Three electrons on a ring with a barrier

Three electrons (ħ = m = 1) move in the continuum on a ring of circumference 8, with −4 ≤ x ≤ 4, in the potential v(x) = χ[−0.5, 0.5], where χ is 1 on its interval and 0 elsewhere. They have the softened Coulomb repulsion w(r) = 2/√(r² + 0.25) along the chord r = (8/π)|sin(πΔx/8)|. E is the lowest doublet without flux. What does a flux Φ of half a quantum do?

Bounds, including those on w and one-electron levels, are rounded outwards (lower ones down, upper ones up). Gaps come from the printed numbers.

The lowest one-electron levels are:
Φ | orbital | free wavenumber | energy to first order in v | certified at least
0 | 1 | 0 | 0 + 0.125 | 0.056
0 | 2, 3 | ±(1/4)π | 0.308 + 0.125 ± 0.113 | 0.319, 0.516
0 | 4, 5 | ±(1/2)π | 1.234 + 0.125 ± 0.080 | 1.273, 1.467
½ | 1, 2 | ±(1/8)π | 0.077 + 0.125 ± 0.122 | 0.079, 0.228
½ | 3, 4 | ±(3/8)π | 0.694 + 0.125 ± 0.098 | 0.717, 0.926
Dropping w gives E ≥ 2 × 0.056 + 0.319 = 0.431, and w ≥ w(8/π) ≥ 0.770 for each of three pairs raises that to 2.741.

A preliminary trial state gives E ≤ 3.93. Bazley's inequality w ≥ P[P(w + c)⁻¹P]⁻¹P − c holds for any projection P and shift c > 0. If P keeps the orbital products with energy under the cutoff 3.93 + 3c, all others stay at or above 3.93, and a finite matrix gives the bound. Projected singly, the pairs in the orbitals (1,1,2), even or odd under exchange, would trade means for harmonic means:
pair | number | ⟨w⟩ | 1/⟨1/(w + 0.5)⟩ − 0.5
(1,1) even | 1 | 1.656 | 1.336
(1,2) odd | 1.5 | 1.515 − 0.557 ≈ 0.958 | 0.917
(1,2) even | 0.5 | 1.515 + 0.557 ≈ 2.072 | 1.719
First order is about 0.431 + 1.656 + 1.5 × 0.958 + 0.5 × 2.072 ≈ 4.560. The cutoff 5.43 keeps 87 doublets and gives 3.919. The best trial state's main configurations in the first eight orbitals have these uncertified weights.
orbitals | energy | in that matrix's lowest state | in the best trial state
(1,1,2) | 2 × 0.056 + 0.319 = 0.431 | 0.6476 | 0.6439
(1,2,3) | 0.056 + 0.319 + 0.516 = 0.891 | 0.1115 | 0.1117
(2,3,3) | 0.319 + 2 × 0.516 = 1.351 | 0.1090 | 0.1093
(1,2,5) | 0.056 + 0.319 + 1.467 = 1.842 | 0.0383 | 0.0387
(1,3,4) | 0.056 + 0.516 + 1.273 = 1.845 | 0.0381 | 0.0386
(1,1,4) | 2 × 0.056 + 1.273 = 1.385 | 0.0267 | 0.0270
(2,3,5) | 0.319 + 0.516 + 1.467 = 2.302 | 0.0075 | 0.0077
all others | – | 0.0213 | 0.0231

Rayleigh–Ritz gives upper bounds, and gaps are relative to w's effect, 3.49.
c | cutoff | states | lower | upper | gap | time
0.5 | 5.43 | 87 | 3.9195 | 3.9237 | 0.12% | 60 ms
2 | 9.93 | 244 | 3.92169 | 3.92254 | 0.024% | 90 ms
5 | 18.93 | 642 | 3.92217 | 3.92231 | 0.0040% | 0.42 s
10 | 33.93 | 1580 | 3.922244 | 3.922270 | 0.00074% | 2.9 s
So 3.922244 ≤ E ≤ 3.922270. The trial state has ⟨Σw⟩ ≈ 3.13 and largest natural occupations 1.574, 0.963, 0.379, 0.050.

The same method encloses the other states.
state | bound without w | main orbitals and weight | lower | upper | minus E
lowest quartet at Φ = 0 | 0.891 | (1,2,3), 97% | 3.942482 | 3.942502 | [0.020212, 0.020258]
lowest doublet at Φ = ½ | 0.386 | (1,1,2), 64% | 3.872041 | 3.872069 | [−0.050229, −0.050175]
lowest quartet at Φ = ½ | 1.024 | (1,2,3), 96% | 4.065274 | 4.065291 | [0.143004, 0.143047]
The flux lowers the ground state by between 0.050175 and 0.050229. The ground state is a doublet at both fluxes.

Other repulsions give:
w | ground state at Φ = 0 | at Φ = ½ | shift
0.2/√(r² + 0.25) | doublet [0.83562, 0.83568] | doublet [0.79091, 0.79096] | [−0.04477, −0.04466]
0.5/√(r² + 0.25) | doublet [1.40747, 1.40757] | doublet [1.36290, 1.36301] | [−0.04467, −0.04446]
1/√(r² + 0.25) | doublet [2.29522, 2.29539] | doublet [2.24910, 2.24927] | [−0.04629, −0.04595]
3/√(r² + 0.25) | quartet [5.42590, 5.42597] | doublet [5.40067, 5.40084] | [−0.02530, −0.02506]